Anticommuting sets for nine Pauli strings on three qubits

Each site has a spin ½ with Pauli matrices X, Y, Z, and a string is a product of these. Enclose the lowest eigenvalue E₀ of
  (a) H = −Z₂ + 2X₃ + 2Y₁X₂ + X₁Z₂ + 3Z₁Z₂ − X₁X₃ − 2Z₂X₃ − 2Z₂Z₃ − 3X₁Z₂Z₃
  (b) H = −3Z₂ − 4X₃ + 3Y₁X₂ − 2X₁Z₂ − 2Z₁Z₂ + 2X₁X₃ − 3Z₂X₃ − 3Z₂Z₃ − 2X₁Z₂Z₃
  (c) H = 2Z₂ + 3X₃ + 2Y₁X₂ − 4X₁Z₂ − 4Z₁Z₂ − 3X₁X₃ − 4Z₂X₃ − 3Z₂Z₃ − 3X₁Z₂Z₃

Bounds are rounded outwards (lower ones down, upper ones up). Percentages come from the rounded numbers as printed.

(a) Giving each term its own lowest eigenvalue, E₀ ≥ −17. These terms anticommute:
  Z₂ with Y₁X₂
  X₃ with Z₂Z₃, X₁Z₂Z₃
  Y₁X₂ with X₁X₃, Z₂X₃, Z₂Z₃
  X₁Z₂ with Z₁Z₂
  Z₁Z₂ with X₁X₃, X₁Z₂Z₃
  X₁X₃ with Z₂Z₃, X₁Z₂Z₃
  Z₂X₃ with Z₂Z₃, X₁Z₂Z₃
A sum Σ aP of mutually anticommuting strings squares to Σ a², so it is at least −√(Σ a²). Splitting the terms into such groups,
  2Y₁X₂ − 2Z₂X₃ − 2Z₂Z₃ ≥ −√(4 + 4 + 4) = −2√3
  3Z₁Z₂ − X₁X₃ − 3X₁Z₂Z₃ ≥ −√(9 + 1 + 9) = −√19
  −Z₂ + X₁Z₂ + 2X₃ ≥ −4 (term by term)
and E₀ ≥ −4 − 2√3 − √19 ≥ −11.8231.

Putting a = ⟨P⟩ gives Σ⟨P⟩² ≤ 1 on any such set. These inequalities can be added with weights, even where the sets overlap. The weighted sets
  3 × {Z₂, Y₁X₂}
  4 × {X₁Z₂, Z₁Z₂}
  8 × {Y₁X₂, Z₂X₃, Z₂Z₃}
  1 × {X₃, Z₂Z₃}
  7 × {Z₁Z₂, X₁X₃, X₁Z₂Z₃}
  6 × {X₃, X₁Z₂Z₃}
add up to 3⟨Z₂⟩² + 7⟨X₃⟩² + 11⟨Y₁X₂⟩² + 4⟨X₁Z₂⟩² + 11⟨Z₁Z₂⟩² + 7⟨X₁X₃⟩² + 8⟨Z₂X₃⟩² + 9⟨Z₂Z₃⟩² + 13⟨X₁Z₂Z₃⟩² ≤ 29. By Cauchy–Schwarz, with each squared coupling divided by its coefficient in that sum,
  ⟨H⟩² ≤ 29·(1/3 + 4/7 + 4/11 + 1/4 + 9/11 + 1/7 + 4/8 + 4/9 + 9/13) = 4301599/36036,
so E₀ ≥ −10.9257.

For an upper bound, take the state (unnormalized, with Z = 1 on ↑):
  i|↑↑↑⟩ + i|↑↑↓⟩ − 3|↑↓↑⟩ + 5|↑↓↓⟩ + 3i|↓↑↑⟩ − 2i|↓↑↓⟩ + 2|↓↓↓⟩ on sites 1, 2 and 3, with ⟨Z₂⟩ = −23/53, ⟨X₃⟩ = −40/53, ⟨X₁Z₂⟩ = −18/53, ⟨X₁X₃⟩ = −10/53, ⟨Y₁X₂⟩ = −42/53, ⟨Z₁Z₂⟩ = −41/53, ⟨Z₂X₃⟩ = 20/53, ⟨Z₂Z₃⟩ = 25/53, ⟨X₁Z₂Z₃⟩ = 30/53
This gives ⟨H⟩ = 23/53 + 2·(−40/53) + 2·(−42/53) − 18/53 + 3·(−41/53) + 10/53 − 2·(20/53) − 2·(25/53) − 3·(30/53) = −452/53 ≤ −8.5283.

Hence −10.9257 ≤ E₀ ≤ −8.5283, a gap of 28% of the trial energy's depth below the spectrum's mean (at 0). Numerically (uncertified) E₀ ≈ −8.6264, so the lower bound has 96% of the slack. In the numerical ground state the sets have Σ⟨P⟩² ≈ 0.86, 0.77, 0.99, 0.77, 0.95, 0.86. Equality in the bound would need, among other things, ⟨Z₂⟩ ≈ 0.88, ⟨Z₂X₃⟩ ≈ 0.66 and ⟨X₁X₃⟩ ≈ 0.38, where that state has −0.39, 0.31 and −0.03.

(b) Term by term, E₀ ≥ −24. Grouping the terms,
  3Y₁X₂ − 3Z₂X₃ − 3Z₂Z₃ ≥ −√(9 + 9 + 9) = −3√3
  −2Z₁Z₂ + 2X₁X₃ ≥ −√(4 + 4) = −2√2
  −4X₃ − 2X₁Z₂Z₃ ≥ −√(16 + 4) = −2√5
  −3Z₂ − 2X₁Z₂ ≥ −5 (term by term)
and E₀ ≥ −5 − 2√2 − 3√3 − 2√5 ≥ −17.4968.

The weighted sets
  6 × {Z₂, Y₁X₂}
  4 × {X₁Z₂, Z₁Z₂}
  7 × {Y₁X₂, Z₂X₃, Z₂Z₃}
  5 × {X₃, Z₂Z₃}
  5 × {Z₁Z₂, X₁X₃, X₁Z₂Z₃}
  3 × {X₃, X₁Z₂Z₃}
add up to 6⟨Z₂⟩² + 8⟨X₃⟩² + 13⟨Y₁X₂⟩² + 4⟨X₁Z₂⟩² + 9⟨Z₁Z₂⟩² + 5⟨X₁X₃⟩² + 7⟨Z₂X₃⟩² + 12⟨Z₂Z₃⟩² + 8⟨X₁Z₂Z₃⟩² ≤ 30. By Cauchy–Schwarz,
  ⟨H⟩² ≤ 30·(9/6 + 16/8 + 9/13 + 4/4 + 4/9 + 4/5 + 9/7 + 9/12 + 4/8) = 146969/546,
so E₀ ≥ −16.4066.

For an upper bound, take the state:
  7|↑↑↑⟩ + 4|↑↑↓⟩ + i|↑↓↑⟩ + 2|↓↑↑⟩ − i|↓↓↑⟩ − i|↓↓↓⟩ on sites 1, 2 and 3, with ⟨Z₂⟩ = 11/12, ⟨X₃⟩ = 29/36, ⟨X₁Z₂⟩ = ⟨X₁Z₂Z₃⟩ = 5/12, ⟨X₁X₃⟩ = 7/36, ⟨Y₁X₂⟩ = −13/36, ⟨Z₁Z₂⟩ = 31/36, ⟨Z₂X₃⟩ = 3/4, ⟨Z₂Z₃⟩ = 1/2
This gives ⟨H⟩ = −3·(11/12) − 4·(29/36) + 3·(−13/36) − 2·(5/12) − 2·(31/36) + 2·(7/36) − 3·(3/4) − 3·(1/2) − 2·(5/12) = −497/36 ≤ −13.8055.

Hence −16.4066 ≤ E₀ ≤ −13.8055, a gap of 19% of the trial energy's depth below the spectrum's mean (at 0). Numerically E₀ ≈ −13.9316, so the lower bound has 95% of the slack. In the ground state the sets have Σ⟨P⟩² ≈ 0.99, 0.95, 0.96, 0.92, 0.95, 0.86. Equality in the bound would need, among other things, ⟨X₁X₃⟩ ≈ −0.73, ⟨X₁Z₂⟩ ≈ 0.91 and ⟨X₃⟩ ≈ 0.91, where that state has 0.26, 0.50 and 0.82.

(c) Term by term, E₀ ≥ −28. Grouping the terms,
  2Y₁X₂ − 4Z₂X₃ − 3Z₂Z₃ ≥ −√(4 + 16 + 9) = −√29
  −4Z₁Z₂ − 3X₁X₃ − 3X₁Z₂Z₃ ≥ −√(16 + 9 + 9) = −√34
  2Z₂ − 4X₁Z₂ + 3X₃ ≥ −9 (term by term)
and E₀ ≥ −9 − √29 − √34 ≥ −20.2162.

The weighted sets
  3 × {Z₂, Y₁X₂}
  7 × {X₁Z₂, Z₁Z₂}
  7 × {Y₁X₂, Z₂X₃, Z₂Z₃}
  2 × {X₃, Z₂Z₃}
  6 × {Z₁Z₂, X₁X₃, X₁Z₂Z₃}
  3 × {X₃, X₁Z₂Z₃}
add up to 3⟨Z₂⟩² + 5⟨X₃⟩² + 10⟨Y₁X₂⟩² + 7⟨X₁Z₂⟩² + 13⟨Z₁Z₂⟩² + 6⟨X₁X₃⟩² + 7⟨Z₂X₃⟩² + 9⟨Z₂Z₃⟩² + 9⟨X₁Z₂Z₃⟩² ≤ 28. By Cauchy–Schwarz,
  ⟨H⟩² ≤ 28·(4/3 + 9/5 + 4/10 + 16/7 + 16/13 + 9/6 + 16/7 + 9/9 + 9/9) = 70082/195,
so E₀ ≥ −18.9578.

For an upper bound, start from the state with X₁ = Z₂ = X₃ = −1. With c = cos θ and s = sin θ, U = exp(iθG/2) has U†PU = cP + i·sPG if P anticommutes with G. Apply U in turn for
  G = Y₁, c₁ = 15/17, s₁ = 8/17
  G = Y₁Y₂, c₂ = 40/41, s₂ = −9/41
Only products of the fixed strings have nonzero means in the starting state, so ⟨Z₂⟩ = −c₂ = −40/41, ⟨X₃⟩ = −1, ⟨Y₁X₂⟩ = s₂ = −9/41, ⟨X₁Z₂⟩ = c₁ = 15/17, ⟨Z₁Z₂⟩ = s₁ = 8/17, ⟨X₁X₃⟩ = c₁c₂ = 600/697, ⟨Z₂X₃⟩ = c₂ = 40/41, ⟨Z₂Z₃⟩ = ⟨X₁Z₂Z₃⟩ = 0. This gives ⟨H⟩ = 2·(−40/41) + 3·(−1) + 2·(−9/41) − 4·(15/17) − 4·(8/17) − 3·(600/697) − 4·(40/41) ≤ −17.2869.

Hence −18.9578 ≤ E₀ ≤ −17.2869, a gap of 9.7% of the trial energy's depth below the spectrum's mean (at 0). Numerically E₀ ≈ −17.4530, so the lower bound has 90% of the slack. In the ground state the sets have Σ⟨P⟩² ≈ 0.98, 0.98, 0.98, 0.97, 0.95, 0.96. Equality in the bound would need, among other things, ⟨X₁Z₂Z₃⟩ ≈ 0.49, ⟨Z₂Z₃⟩ ≈ 0.49 and ⟨Z₂⟩ ≈ −0.98, where that state has 0.04, 0.07 and −0.95.